The best shape of cluster for the ionic t–V model on the diamond lattice at n = 1/3

Spinless fermions move on an infinite three-dimensional lattice with sites A and B in each cell. Each cell's bonds, with the far end's cell offset in brackets, are A–B, B–A(1,0,0), B–A(0,1,0), B–A(0,0,1). Each site has four bonds.

  H = Σ_bonds [−t T_ij + V n_i n_j] + Σ_sites ε n_i,

with T_ij = c†_i c_j + h.c. and n_i = c†_i c_i. Here t = 1 and V = −0.5; ε = 2 on A; ε = −2 on B. There are n = 1/3 fermions per site, or 2/3 per cell, and e is the ground-state energy per site.

Which of these clusters of five sites gives the highest lower bound on e? Sites are named by position, so B100 is site B of cell (1,0,0).
  (a) A010 B010 A011 B100 A110
  (b) B000 A001 B001 A010 B010
  (c) A011 B011 B101 B110 A111
  (d) A001 B001 A010 B010 A011
  (e) A000 B000 A001 A010 A100
  (f) B011 B101 B110 A111 B111

Bounds are rounded outwards (lower ones down, upper ones up). Gaps come from the printed numbers.

Averaging a ground state over the lattice's symmetries keeps its energy and gives equivalent terms equal means. So if a cluster operator h has the same total coefficient, for each type of term, as one cell of H − μ Σ n_i, then 2e − (2/3)μ = ⟨h⟩, which is at least the lowest level λ of h over all sectors of particle number. Each bound has its own best μ, and a cluster's means refer to a mixture of the lowest states of h with the right density. A cell has four bonds, so with the sites numbered as listed, equal weights are:
cluster | bonds | shape | weight of a bond | of a site (A, B)
(a) | 12 23 25 45 | tree | 1 | 1/3, 1/2
(b) | 12 14 23 45 | path | 1 | 1/2, 1/3
(c) | 12 25 35 45 | tree | 1 | 1/2, 1/3
(d) | 12 25 34 45 | path | 1 | 1/3, 1/2
(e) | 12 23 24 25 | star | 1 | 1/4, 1
(f) | 14 24 34 45 | star | 1 | 1, 1/4

Upper bounds come from trial states. Uncorrelated sites, filled at random so as to minimize just the on-site terms, have energy −2/3. A Hartree–Fock state with about equal densities on equivalent sites gives e ≤ −1.0614. Separate rods holding 19/24 of the bonds, in matrix-product states of bond dimension 50, give e ≤ −0.9915. A gap is the distance from a lower bound to −1.0614, relative to the energy −2/3 + 1.0614 ≈ 0.3947 gained over the uncorrelated sites.

Each bound is at its best μ. N lists the particle numbers in one optimal mixture, with uncertified probabilities.
cluster | equal weights | optimized weights | gap | N | seconds
(a) | −1.4270 | −1.3420 | 71% | 1 (0.51), 2 (0.49) | <0.1
(b) | −1.3616 | −1.3565 | 75% | 1 (0.17), 2 (0.83) | <0.1
(c) | −1.3717 | −1.2344 | 44% | 1 (0.484), 2 (0.211), 3 (0.305) | <0.1
(d) | −1.4154 | −1.3565 | 75% | 1 (0.49), 2 (0.51) | <0.1
(e) | −1.4383 | −1.4383 | 95% | 1 | <0.1
(f) | −1.1345 | −1.1345 | 19% | 1 (0.61), 4 (0.39) | <0.1

Cluster (f) is best either way. Reweighting helps (c) most, by 0.1373.

The weights of (c), at μ = −2.46, round to
  h = −0.16 T_12 − 1.33 T_25 − 2.51(T_35 + T_45)/2 − 0.25 n_1 n_2 − 0.53 n_2 n_5 − 1.22(n_3 n_5 + n_4 n_5)/2 + 0.23 n_1 + 4.23 n_5 + 0.22 n_2 + 0.24(n_3 + n_4)/2.
With 0, 1, 2, … fermions the lowest levels are about 0.00, −0.827, −0.831, −0.830, −0.74, 2.92. The proved minimum gives e ≥ [−0.8313 − 2.46 × 2/3]/2 ≥ −1.2357. A separate certificate, not shown, has less rounded coefficients, and its own minimum over all particle numbers gives −1.2344.

For (f) the weights, at μ = −2.344, round to
  h = −4(T_14 + T_24 + T_34 + T_45)/4 − 2(n_1 n_4 + n_2 n_4 + n_3 n_4 + n_4 n_5)/4 + 4.344 n_4 + 0.344(n_1 + n_2 + n_3 + n_5)/4.
The levels are about 0.00, −0.706, −0.693, −0.692, −0.706, 2.69. The proved minimum gives e ≥ [−0.7064 − 2.344 × 2/3]/2 ≥ −1.1346. Keeping more decimals of the minimum gives −1.1345.

The gap 0.0731 of (f) splits among the terms of H by the difference of their uncertified means:
term | coefficient per site | mean in the bound | in the best trial state | part of the gap
T_ij | −2 | 0.369 | 0.302 | 0.134
n_i n_j | −1 | 0.063 | 0.046 | 0.017
n_i on A | 1 | 0.167 | 0.128 | −0.039
n_i on B | −1 | 0.500 | 0.539 | −0.039

Two shapes can share H, each adding its own λ. Pairing (f) with (a), (b), (c), (d) or (e) gains nothing at this precision.

Result: −1.1345 ≤ e ≤ −1.0614, a gap of 19%. The lower bound comes from cluster (f), as worked above.

With V tripled, the optimized bounds become (a) −1.4024, (b) −1.4210, (c) −1.3471, (d) −1.4210, (e) −1.4383 and (f) −1.3061, so the lead is unchanged.